Closed-form bounds for a C₂₀H₁₄ non-Kekulé diradical with four hexagons in the Hubbard model

The molecule is C₂₀H₁₄, with the SMILES [CH](c1ccccc1)c1cc2c3c(cccc3c1)C=C[CH]2. Its 20 carbons, numbered in that order, have one π orbital each, and the 23 bonds are 1–2–…–7, 8–9–…–17, 18–19–20, 1–8, 2–7, 8–17, 10–20, 11–16 and 12–18. The Hamiltonian is H = −t Σ hᵢⱼ + U Σ nᵢ↑nᵢ↓, where hᵢⱼ = Σσ (c†ᵢσ cⱼσ + h.c.) hops along a bond. Here t = 1 and U = 8, so energies are in units of t.

We bracket E₀, the lowest energy of this finite lattice model with 20 π electrons, from the bond graph and its spectrum. Working figures are rounded, while bounds come from interval arithmetic.

Bounds are rounded outwards (lower ones down, upper ones up), and working figures to the nearest. Gaps and percentages come from the printed bounds.

The graph is bipartite, with the 11 atoms 1, 3, 5, 7, 9, 11, 13, 15, 17, 18 and 20 on one sublattice and nine on the other, so by Lieb's theorem the ground state has spin 1. Its adjacency matrix A has two zero eigenvalues, and the others are ±x, where y = x² solves y⁹ − 23y⁸ + 221y⁷ − 1163y⁶ + 3693y⁵ − 7347y⁴ + 9187y³ − 6997y² + 2962y − 534 = 0. So x = 2.47705, 2.15920, 1.82698, 1.73205, 1.36536 and 1 (four times). Dropping the repulsion gives E₀ ≥ −2Σx ≥ −27.122.

Langer and Mattis's bound splits H − 40 by spin, into two copies of Tσ + 2Σsᵢ(nᵢσ − ½), where Tσ is one spin's hopping and sᵢ = 2nᵢ,−σ − 1 = ±1 is conserved. With s the diagonal matrix of those signs, each is at least −½tr√(A² + 4 − 2(As + sA)). Changing sign on one sublattice reverses only the last term, so by concavity it can be dropped:
E₀ ≥ 40 − tr√(A² + 4) ≈ 40 − 2(3.1837 + 2.9432 + 2.7088 + 2.6458 + 2.4216 + 4×2.2361) − 2×2 = −9.6950, and the certified bound is E₀ ≥ −9.695.

Counting closed walks avoids the eigenvalues. From tr A² = 46, Jensen's inequality gives E₀ ≥ 40 − 20√(23/10 + 4) ≥ −10.200. The graph has 23 bonds, 32 two-bond paths, 44 three-bond paths, six three-armed stars and four 6-cycles, so tr A⁴ = 2×23 + 4×32 = 174 and tr A⁶ = 2×23 + 12×32 + 6×44 + 12×6 + 12×4 = 814. The Gauss rule with these moments of y = x² has nodes at the roots of 341y² − 2069y + 1792, 1.0467 and 5.0208, with weights 13.6925 and 6.3075. It can only overestimate √(y + 4), whose fourth derivative is negative, so E₀ ≥ −9.705, which recovers 98% of the 0.505 that Jensen lost.

For upper bounds, let the two spins fill the negative levels of −A with opposite staggered potentials ±Δ. At Δ = 3.7, with ω = √(x² + Δ²), each eigenvalue ±x contributes −x²/ω to the hopping energy and Δ/ω to the total staggered moment.

x | eigenvalues | ω | x²/ω | Δ/ω
2.47705 | 2 | 4.45261 | 1.37802 | 0.83097
2.15920 | 2 | 4.28394 | 1.08828 | 0.86369
1.82698 | 2 | 4.12648 | 0.80889 | 0.89665
1.73205 | 2 | 4.08534 | 0.73433 | 0.90568
1.36536 | 2 | 3.94388 | 0.47268 | 0.93816
1.00000 | 8 | 3.83275 | 0.26091 | 0.96536
0.00000 | 2 | 3.70000 | 0.00000 | 1.00000

The hopping energy is −11.05168, and the moment per atom is m = 0.929659. Each atom's double occupancy is (1 − mᵢ²)/4, and uneven moments only lower the total, so this spin-density wave's repulsion is at most 40(1 − m²) ≈ 5.42937, and E₀ ≤ −5.622. A self-consistent unrestricted determinant reaches −5.629, with |n↑ − n↓| = 0.94 (1, 3, 4, 5, 6, 7, 9, 13, 14, 15, 17, 18, 19, 20) and 0.91 (2, 8, 10, 11, 12, 16) on the atoms in brackets.

A product of singlets puts the six-electron ground state on the hexagons {2, 3, 4, 5, 6, 7} and {8, 9, 10, 11, 16, 17} (at most −2.0481 each) and the two-electron one on 12–18, 14–15 and 19–20 (4 − √20 = −0.4721 each), and leaves one electron on each of atoms 1 and 13. The other eight bonds average to zero, so E₀ ≤ −5.512.

With the unrestricted determinant, −9.695 ≤ E₀ ≤ −5.629, a gap of 72% of that state's binding energy from separate atoms. Redoing the closed-form constructions at other U gives:

U | E₀ ≥ | ≤ spin-density wave | ≤ product of singlets | gap to the best of these
0.5 | −24.977 | −24.649 | −19.847 | 1.3%
1 | −23.037 | −22.193 | −17.886 | 3.8%
2 | −19.733 | −17.417 | −14.527 | 13%
4 | −14.966 | −10.589 | −9.822 | 41%
16 | −5.452 | −2.858 | −2.859 | 91%